Exactly solvable pieces for the spin-5/2 Heisenberg model on the kagome lattice with bonds across the hexagons, J = (1, 1)

Spins 5/2 sit on the infinite kagome lattice with bonds across the hexagons. Its 2D cell has three sites (A1 to A3), and A2(0,1) is A2 shifted by (0,1) cells. Each cell's nine bonds form two symmetry classes:
class 1, J₁ = 1: A1–A2, A1–A2(0,1), A1–A3, A1–A3(−1,1), A2–A3, A2–A3(−1,0) (making a connected net)
class 2, J₂ = 1: A1–A1(1,0), A2–A2(1,−1), A3–A3(0,1) (diameters of the hexagons, making chains)
H = Σ J Sᵢ·Sⱼ counts each bond once, with ħ = 1. Bound the ground-state energy per site, e.

Decimal bounds are rounded outwards (lower ones down, upper ones up). Gaps and percentages come from the printed numbers.

Let cₖ be the mean of ⟨S·S⟩ over class k. The classes have 2 and 1 bonds per site, so e = 2c₁ + c₂. An operator inequality on a small piece, averaged over its symmetry copies, constrains c₁ and c₂ in any state. Minimizing e under such constraints gives a lower bound. A piece's sites are numbered as listed, and a sum of spins shares its letter with its quantum number.

Single bonds allow −35/4 ≤ c₁, c₂ ≤ 25/4, so e ≥ −105/4, with the optimum c = (−35/4, −35/4).

Stars.
(a) On the six-arm star {A1, A2, A3, A1(1,0), A1(−1,0), A2(0,1), A3(−1,1)}, K = S₂+…+S₇ and T = S₁+K give S₁·K = (1/2)T(T+1) − (1/2)K(K+1) − 35/8, with minimum −40 at (K, T) = (15, 25/2) (next −75/2 at (14, 23/2), then −35 at (13, 21/2)). Its bonds 1–2, 1–3, 1–6, 1–7 (class 1) and 1–4, 1–5 (class 2) give 4c₁ + 2c₂ ≥ −40, which the last optimum's −105/2 violates.
By (a), e = (1/2)(4c₁ + 2c₂) ≥ −20, now at c = (−25/4, −15/2).

Simplices.
(b) On the triangle {A1, A2, A3}, T = S₁+S₂+S₃ gives S₁·S₂ + S₁·S₃ + S₂·S₃ = (1/2)T(T+1) − 105/8, with minimum −51/4 at T = 1/2 (next −45/4 at 3/2, then −35/4 at 5/2). Its three bonds of class 1 give 3c₁ ≥ −51/4, which the last optimum's −75/4 violates.
The new optimum also rests on a piece of an earlier kind.
(c) On the two-arm star {A1, A1(1,0), A1(−1,0)}, K = S₂+S₃ and T = S₁+K give S₁·K = (1/2)T(T+1) − (1/2)K(K+1) − 35/8, with minimum −15 at (K, T) = (5, 5/2) (next −25/2 at (4, 3/2), then −23/2 at (5, 7/2)). Its two bonds of class 2 give 2c₂ ≥ −15, which the last optimum's −15 just meets.
By (c) and (b), e = (1/2)(2c₂) + (2/3)(3c₁) ≥ −15/2 − 17/2 = −16, now at c = (−17/4, −15/2).

Complete multipartite pieces gain nothing, as c = (−17/4, −15/2) still satisfies all 3 inequalities kept for these pieces, which aren't listed here.

Pieces with weighted inner bonds.
(d) On the 5-site piece {A1, A1(1,0), A1(−1,0), A2, A3}, K = S₄+S₅, L = S₂+S₃+K and T = S₁+L give 6S₁·L + 5S₄·S₅ = 3T(T+1) − 3L(L+1) + (5/2)K(K+1) − 70, with minimum −595/4 at (K, L, T) = (2, 7, 9/2) and (3, 8, 11/2) (next −575/4 at (1, 6, 7/2) and (4, 9, 13/2)). Its bonds 1–4, 1–5, 4–5 (class 1) and 1–2, 1–3 (class 2), counted with their weights, give 17c₁ + 12c₂ ≥ −595/4, which the last optimum's −649/4 violates.
(e) On the 7-site piece {A1, A1(1,0), A1(−1,0), A2, A3, A2(0,1), A3(−1,1)}, K = S₄+S₅, L = S₆+S₇, M = S₂+S₃+K+L and T = S₁+M give 6S₁·M + 5S₆·S₇ + 5S₄·S₅ = 3T(T+1) − 3M(M+1) + (5/2)L(L+1) + (5/2)K(K+1) − 455/4, with minimum −415/2 at (K, L, M, T) = (2, 2, 9, 13/2), (2, 3, 10, 15/2) and (3, 3, 11, 17/2) (next −405/2), up to swapping like groups of sites. Its bonds 1–4, 1–5, 1–6, 1–7, 4–5, 6–7 (class 1) and 1–2, 1–3 (class 2), counted with their weights, give 34c₁ + 12c₂ ≥ −415/2, which the last optimum's −469/2 violates.
By (d) and (e), e = (5/102)(17c₁ + 12c₂) + (7/204)(34c₁ + 12c₂) ≥ −175/24 − 2905/408 = −245/17, now at c = (−235/68, −15/2).

Trial states give upper bounds.
Point the spins in a plane, with A1 at 0°, A2 at 120°, A3 at 240°, and turn them by 240° and 120° per cell along the two axes. Then c₁ = (25/4)cos 120° and c₂ = (25/4)cos 120°, so e ≤ −75/8 = −9.375.
Put A3 down and A1 and A2 up, reversing with each step along the second axis. Then 4 of 6 and 2 of 3 bonds are antiparallel, so c = (−25/12, −25/12) and e ≤ −25/4 = −6.25.
On each antiparallel bond, with i up and j down, now apply exp(−2iθ SˣᵢSʸⱼ), and write s = sin θ, u = cos θ. These gates commute, and a partner of spin S shortens a site's mean spin by u^(2S). Summing 2S over a site's partners gives m = 10 (A1) and 25 (A2, A3). With g = uᵐ⁻¹, a gated bond's ⟨S·S⟩ is multiplied by gᵢgⱼ + s(gᵢ + gⱼ), and any other's by u^(2S) for each partner that its ends don't share:
  c₁ = (25/12)u²⁵ − (25/12)u³³ − (25/12)u⁴⁸ − (25/12)su⁹ − (25/4)su²⁴
  c₂ = (25/12)u²⁰ − (25/6)u⁴⁸ − (25/3)su²⁴
At s = 0.06, c ≈ (−2.36417, −2.29047) and e ≤ −7.0188.
Or isolate the complete bipartite graph of 2 + 3 sites {A3, A2(0,1), A1, A2(1,0), A3(0,1)}, repeated by (1,0) and (1,−2), and leave the other spin unpolarized. Rotation-averaged ground states make all other bonds vanish. On {A3, A2(0,1), A1, A2(1,0), A3(0,1)}, K = S₁+S₂, L = S₃+S₄+S₅ and T = K+L give K·L = (1/2)T(T+1) − (1/2)L(L+1) − (1/2)K(K+1), with minimum −85/2 at (K, L, T) = (5, 15/2, 5/2). So e ≤ (−85/2)/6 = −85/12 < −7.0833.

Each row keeps the pieces above it, except in the last column. Gaps run from the exact fractions above to the −75/8 of the coplanar state, relative to its magnitude.
pieces added | inequalities kept for these pieces (the strongest for each left side) | e ≥ | gap | e ≥ from these and single bonds
single bonds | 4 | −26.2500 | 180% | −26.2500
stars | 6 | −20.0000 | 113% | −20.0000
simplices | 1 | −16.0000 | 71% | −17.2500
complete multipartite pieces | 3 | −16.0000 | 71% | −21.2500
pieces with weighted inner bonds | 31 | −14.4118 | 54% | −14.4118
The last column also rests on:
  4c₁ + 2c₂ ≥ −85/2, from equal weights on the complete bipartite graph of 2 + 3 sites {A1, A2(1,0), A3, A1(1,0), A2(0,1)}
  for simplices, e = c₂ + (2/3)(3c₁) ≥ −35/4 − 17/2 = −69/4
  for complete multipartite pieces, e = (1/2)(4c₁ + 2c₂) ≥ −85/4
Of the inequalities kept in all rows together, 35 aren't printed above, as no bound in the table needs them.

So −14.4118 ≤ e ≤ −9.3750. The coplanar state, with c = (−25/8, −25/8), leaves slack 465/8 in (d) and 255/4 in (e). Multiplied by 5/102 and 7/204, that is 57% and 43% of the gap of 685/136. With e ≤ −75/8, single bonds and the lettered inequalities force −4.250 ≤ c₁ ≤ −0.937; −7.500 ≤ c₂ ≤ −0.875.

Varying J₂ alone also uses:
  34c₁ ≥ −265/2, from weights 6 (1–2, 1–3, 1–4, 1–5) and 5 (2–3, 4–5) on the bow tie {A1, A2, A3, A2(0,1), A3(−1,1)}
The bound is then a broken line:
J₂ | optimal c | e ≥
0 to 12/17 | (−265/68, −25/4) | −265/34 − (25/4)J₂
12/17 to 2 | (−235/68, −15/2) | −235/34 − (15/2)J₂